Sums of squares for the gap of a qutrit chain with a matrix-product ground state

On an infinite chain with the states |0⟩, |1⟩, |2⟩, Ω has amplitudes ⋯A(s₁)A(s₂)⋯, where
A(0) = [[0,1,0], [0,0,3], [0,0,0]]
A(1) = [[2,0,0], [0,1,0], [0,0,2]]
A(2) = [[0,0,0], [2,0,0], [0,−2,0]]
In H = Σhᵢ, each h = 2P₁ + 3P₂ + P₃ + P₄ + P₅ + P₆ + 3P₇ acts on 3 adjacent sites. The P's project on the spans of these vectors:
P₁: |000⟩
P₂: |222⟩
P₃: |001⟩ − |100⟩; |001⟩ − 2|010⟩
P₄: |002⟩ − |101⟩ + 2|110⟩; |002⟩ + |020⟩ + 2|101⟩ + |200⟩; 2|011⟩ + |020⟩ − 2|101⟩ + |200⟩; |002⟩ + 2|011⟩ + |020⟩ + |101⟩ − 2|200⟩
P₅: |021⟩ − |102⟩; |120⟩ − |201⟩; 2|012⟩ − |102⟩ − |120⟩ − 2|201⟩ + 6|210⟩; 26|012⟩ − 25|021⟩ − 24|102⟩ + 18|111⟩ + 8|120⟩ + 8|201⟩ − 8|210⟩
P₆: |022⟩ − |121⟩ + 2|211⟩; |022⟩ + 2|121⟩ + |202⟩ + |220⟩; 2|112⟩ − 2|121⟩ + |202⟩ + |220⟩; |022⟩ + 2|112⟩ + |121⟩ + |202⟩ − 2|220⟩
P₇: |122⟩ − |221⟩; |122⟩ − 2|212⟩
Bound the bulk gap Δ.

All bounds are rounded outwards (lower ones down, upper ones up). The percentage width comes from the printed bounds, as does the percentage after “at least”, which is rounded down.

The entries of A(s₁)A(s₂)A(s₃) give the 3-site states that occur in Ω:
(1,1): 2|012⟩ + 4|021⟩ + 4|102⟩ + 8|111⟩
(1,2): −6|002⟩ + |011⟩ + 2|020⟩ + 2|101⟩ + 4|110⟩
(1,3): 6|001⟩ + 3|010⟩ + 6|100⟩
(2,1): −12|022⟩ + 2|112⟩ + 4|121⟩ + 4|202⟩ + 8|211⟩
(2,2): −12|012⟩ − 6|021⟩ − 6|102⟩ + |111⟩ + 2|120⟩ + 2|201⟩ + 4|210⟩
(2,3): 12|011⟩ − 18|020⟩ + 6|101⟩ + 3|110⟩ + 6|200⟩
(3,1): −8|122⟩ − 4|212⟩ − 8|221⟩
(3,2): −8|112⟩ − 4|121⟩ + 12|202⟩ − 2|211⟩ − 4|220⟩
(3,3): 8|111⟩ − 12|120⟩ − 12|201⟩ − 6|210⟩
They span 9 of 27 dimensions. Products of length 2 span all 3×3 matrices and 3 sites have exactly 9 zero-energy states. So on any longer stretch those differ only by their end indices, and Ω is the infinite chain's only one.

The transfer map E(X) = ΣA(s)XA(s)ᵀ is [[4,1,0], [4,1,9], [0,4,4]] on X₁₁,X₂₂,X₃₃, [[2,3], [−4,2]] on X₁₂,X₂₃ (likewise transposed) and 4 on X₁₃ (likewise transposed). From (x + 4)(x − 4)³(x − 9)(x² − 4x + 16)² = 0 its top eigenvalue is λ = 9, with left eigenvector L = diag(4, 5, 9) and right R = diag(1, 5, 4). The next in modulus is 4, so the correlation length is 1.23.

One site has density matrix [[40,0,0], [0,37,0], [0,0,40]]/117. A single mode Σₓe^(ikx)(Oₓ − ⟨O⟩)Ω is orthogonal to Ω, so Δ is at most its energy f/S, where f and S are the Fourier sums over all x of ⟨O₀†HOₓ⟩ and of the connected Cₓ = ⟨O₀†Oₓ⟩. Cₓ and S come from unrounded values:
O | ⟨O⟩ | C₀, C₁, C₂ | f | k | S | Δ ≤
|0⟩⟨0| | 40/117 | 0.225, −0.0895, 0.0246 | 0.367 − 0.235 cos k − 0.0287 cos 2k | π | 0.509 | 1.13
|0⟩⟨1| | 0 | 37/117, 80/1053, 0.0227 | 0.541 + 0.0784 cos k + 0.106 cos 2k | π/3 | 0.385 | 1.37
|0⟩⟨2| | 0 | 40/117, −20/351, −80/3159 | 0.841 − 0.499 cos k − 0.128 cos 2k | 0 | 16/117 | 1.57
|1⟩⟨0| | 0 | 40/117, 80/1053, 0.0227 | 0.9517 + 0.1964 cos k + 0.08569 cos 2k | 0 | 0.5143 | 2.40
|1⟩⟨1| | 37/117 | 0.216, 40/1521, −0.0117 | 0.512 + 0.0292 cos k − 0.126 cos 2k | 0 | 0.253 | 1.65
|1⟩⟨2| | 0 | 40/117, 80/1053, 0.0227 | 0.672 + 0.151 cos k + 0.0857 cos 2k | π/3 | 0.411 | 1.72
|2⟩⟨0| | 0 | 40/117, −20/351, −80/3159 | 1.427 − 0.9273 cos k − 0.1841 cos 2k | 0 | 16/117 | 2.31
|2⟩⟨1| | 0 | 37/117, 80/1053, 0.0227 | 0.745 + 0.0277 cos k + 0.123 cos 2k | π/3 | 0.385 | 1.82
|2⟩⟨2| | 40/117 | 0.225, −0.0895, 0.0246 | 0.3996 − 0.2456 cos k − 0.05031 cos 2k | π | 0.5094 | 1.17
Optimizing a plane wave of one tensor B that replaces the A's on 1, 2, 3, 4 sites (18, 54, 162, 486 parameters, 1 s) gives Δ ≤ 0.691, 0.678, 0.658, 0.655 at k = 5π/16.

Lower bounds. Let εₘ be the least nonzero level of m consecutive terms with open ends. Terms more than 2 apart commute, so their products are ≥ 0, and ‖h‖ ≤ 3. Squaring the block and adding its translates, as Knabe did, then gives Δ ≥ (mεₘ − 2² × 3)/(m − 2), which no length below makes positive. More flexibly, a semidefinite program makes Σᵢⱼhᵢhⱼ/(m − |i − j|) − γΣhᵢ/m + Y⊗1 − 1⊗Y ≥ 0 on the block, where Y acts on the excited states of m − 1 terms, within each class of strings that they connect. Over all translates Y cancels and only distant products are missing, so H² ≥ γH and Δ ≥ γ.
m | largest matrix | εₘ ≥ | unknowns in Y | γ | seconds
3 | 51 | 0.2385 | 458 | fails (≈ −0.018) | 0.2
4 | 141 | 0.2635 | 4210 | 0.347 | 20
5 | 393 | 0.2975 | – | not run | 0.3

What mattered at m = 4. Each version of that inequality is limited by a worst block state (uncertified), whose products at distance 0, 1, … add up to about the best γ, in units of its energy. With Y = 0 it has 22, 29, 29, 20% of its energy on successive terms, whereas Y forces equal shares.
version | % of its energy in the leading parts of h | products by distance | γ
Y = 0 | P₅: 37, P₄: 29, P₆: 27, P₇: 4, the rest: 3 | 1.082, −0.513, −0.843, 0.140 | none
no products beyond distance 2 | P₅: 36, P₄: 30, P₆: 30, P₇: 3, the rest: 1 | 1.0502, −0.3804, −0.6645 | 0.00532
full | P₅: 33, P₄: 31, P₆: 28, P₇: 5, the rest: 3 | 1.099, −0.282, −0.718, 0.248 | 0.347
The best trial state puts 4, <1, 8, 52, 24, 12, <1% of its energy in P₁, P₂, P₃, P₄, P₅, P₆, P₇.

So 0.347 ≤ Δ ≤ 0.655, a width of 47% of the upper bound. The level ε₅ ≤ 0.2976, with 18, 22, 28, 19, 13% of its energy on successive terms, lies at least 14% below Δ: the ends put it inside the bulk gap. A ring of 9 sites has gap 0.534 (uncertified).